Adsorbed layer on the two-sublattice honeycomb lattice, with V₁, V₂, V₂′ and ε_A

The infinite two-sublattice honeycomb lattice consists of the integer points (x, y) with x − y ≡ 1 (type A) or 2 (type B) mod 3, with metric R² = x² + xy + y². Each site has an occupation n = 0 or 1, and H = Σ V nᵢnⱼ, counting each pair once, with couplings labelled by symmetry class. A particle also costs ε_A on type A. The particles model adatoms on the fcc (A) and hcp (B) hollows of a (111) face, ignoring any lower symmetry of the substrate.

class | R² | example | pairs per site
1 | 1 | (1,0) to (0,1), A–B | 3/2
2 | 3 | (1,0) to (0,2), A–A | 3/2
2′ | 3 | (2,0) to (0,1), B–B | 3/2

Bound the least energy per site E₀ at each coverage θ from 0 to 1/2, for (V₁, V₂, V₂′, ε_A) = (20, 13, 10, 5).

With spatial averages θ = ⟨n⟩ and P = ⟨nᵢnⱼ⟩, the energy per site is E = (3/2)V₁P₁ + (3/2)V₂P₂ + (3/2)V₂′P₂′ + (1/2)ε_A θ_A. An inequality that holds in every state of a small cluster can be averaged over all the cluster's symmetry images. That makes it a linear constraint on these moments in any configuration, periodic or not. Below, a, b, c, … are the values on a cluster's sites, in order, and brackets give the classes of their pairs. Coexisting domains of two structures attain the chord between their points (θ, E). Kanamori's method proves a chord to be E₀ by writing E minus the chord as a sum of nonnegative terms. Overall θ = (θ_A + θ_B)/2.

For (20, 13, 10, 5), E = (5/2)θ_A + 30P₁ + (39/2)P₂ + 15P₂′. A search of periodic cells suggests these structures, with moments (θ_A, θ_B, P₁, P₂, P₂′):
I: the empty lattice; (0, 0, 0, 0, 0); θ = 0, E = 0
II: particles only at (0,1), with periods (3,0), (0,3) (6-site √3×√3 cell); (0, 1/3, 0, 0, 0); θ = 1/6, E = 0
III: particles only at (1,0), (1,2), with periods (2,2), (−2,4) (8-site 2×2 cell); (1/4, 1/4, 0, 0, 0); θ = 1/4, E = 5/8
IV: particles only where 4x − y ≡ 1, 8, 11, 14, 20 mod 21 (14-site √7×√7 cell); (1/7, 4/7, 0, 0, 2/7); θ = 5/14, E = 65/14
V: particles only where 4x − y ≡ 1, 8, 11, 14 mod 15 (10-site cell); (1/5, 3/5, 1/15, 0, 4/15); θ = 2/5, E = 13/2
VI: particles only where x + y ≡ 0 mod 2 (4-site cell); (1/2, 1/2, 1/6, 1/6, 1/6); θ = 1/2, E = 12

Chord I–II is exact, as E = (5/2)θ_A + 30P₁ + (39/2)P₂ + 15P₂′ ≥ 0.
On the centred triangle a (1,−1), b (1,0), c (2,0), d (0,1) [types BABB; ab, bc, bd in class 1; ac, ad, cd in 2′], the integer N = a+b+c+d has ⟨N⟩ = θ_A + 3θ_B and ⟨N²⟩ = θ_A + 3θ_B + 6P₁ + 6P₂′, so (N−1)(N−2) ≥ 0 gives L₁ = 1 − θ_A − 3θ_B + 3P₁ + 3P₂′ ≥ 0.
Chord II–III is exact, as E − ((15/2)θ − 5/4) = (5/4)L₁ + (105/4)P₁ + (39/2)P₂ + (45/4)P₂′ ≥ 0.
On the centred triangle a (1,0), b (−1,1), c (0,1), d (0,2) [types AABA; ac, bc, cd in 1; ab, ad, bd in 2], N = a+b+c+d has ⟨N⟩ = 3θ_A + θ_B and ⟨N²⟩ = 3θ_A + θ_B + 6P₁ + 6P₂, so (N−1)(N−2) ≥ 0 gives L₂ = 1 − 3θ_A − θ_B + 3P₁ + 3P₂ ≥ 0.
Chord III–IV is exact, as E − ((75/2)θ − 35/4) = 5L₁ + (15/4)L₂ + (15/4)P₁ + (33/4)P₂ ≥ 0.
On (1,0), (2,0), (0,1) [types ABB; ab, ac in 1; bc in 2′], (a+b+c−1)(a+b+c−2) ≥ 0 gives L₃ = 1 − θ_A − 2θ_B + 2P₁ + P₂′ ≥ 0.
Chord IV–V is exact, as E − ((130/3)θ − 65/6) = (25/6)L₁ + (25/6)L₂ + (5/2)L₃ + 7P₂ ≥ 0.
On (1,−1), (2,0), (0,1) [types BBB; all pairs in class 2′], (a+b+c−1)(a+b+c−2) ≥ 0 gives L₄ = 1 − 3θ_B + 3P₂′ ≥ 0.
On the sites of L₁, N = a+b+c+d has ⟨N⟩ = θ_A + 3θ_B and ⟨N²⟩ = θ_A + 3θ_B + 6P₁ + 6P₂′, so (N−2)(N−3) ≥ 0 gives L₅ = 3 − 2θ_A − 6θ_B + 3P₁ + 3P₂′ ≥ 0.
Chord V–VI is exact, as E − (55θ − 31/2) = (3/2)L₁ + (13/2)L₂ + (3/2)L₄ + 2L₅ ≥ 0.

So at chemical potential μ the ground state has θ = 1/6 for 0 < μ < 15/2, θ = 1/4 for 15/2 < μ < 75/2, θ = 5/14 for 75/2 < μ < 130/3 and θ = 2/5 for 130/3 < μ < 55. A linear program at fixed θ also bounds E₀, starting from the range that the one-site moments leave each term alone (Fréchet's inequalities). The table gives its bound at the θ of II, III, IV, V and VI as larger clusters are admitted, and the worst gap there, relative to the 43/8 by which VI beats a random arrangement with the same θ, which has E = 139/8.

θ | 1/6 | 1/4 | 5/14 | 2/5 | 1/2 | gap
each term alone (Fréchet) | 0 | 0 | 15/28 | 3/4 | 5/4 | 200%
plus L on ≤ 3 sites | 0 | 5/12 | 15/14 | 11/4 | 35/4 | 70%
plus L on ≤ 4 sites | 0 | 5/8 | 65/14 | 13/2 | 12 | 0

The searches whose results were kept took under 0.01 s, with candidate clusters and inequalities already listed.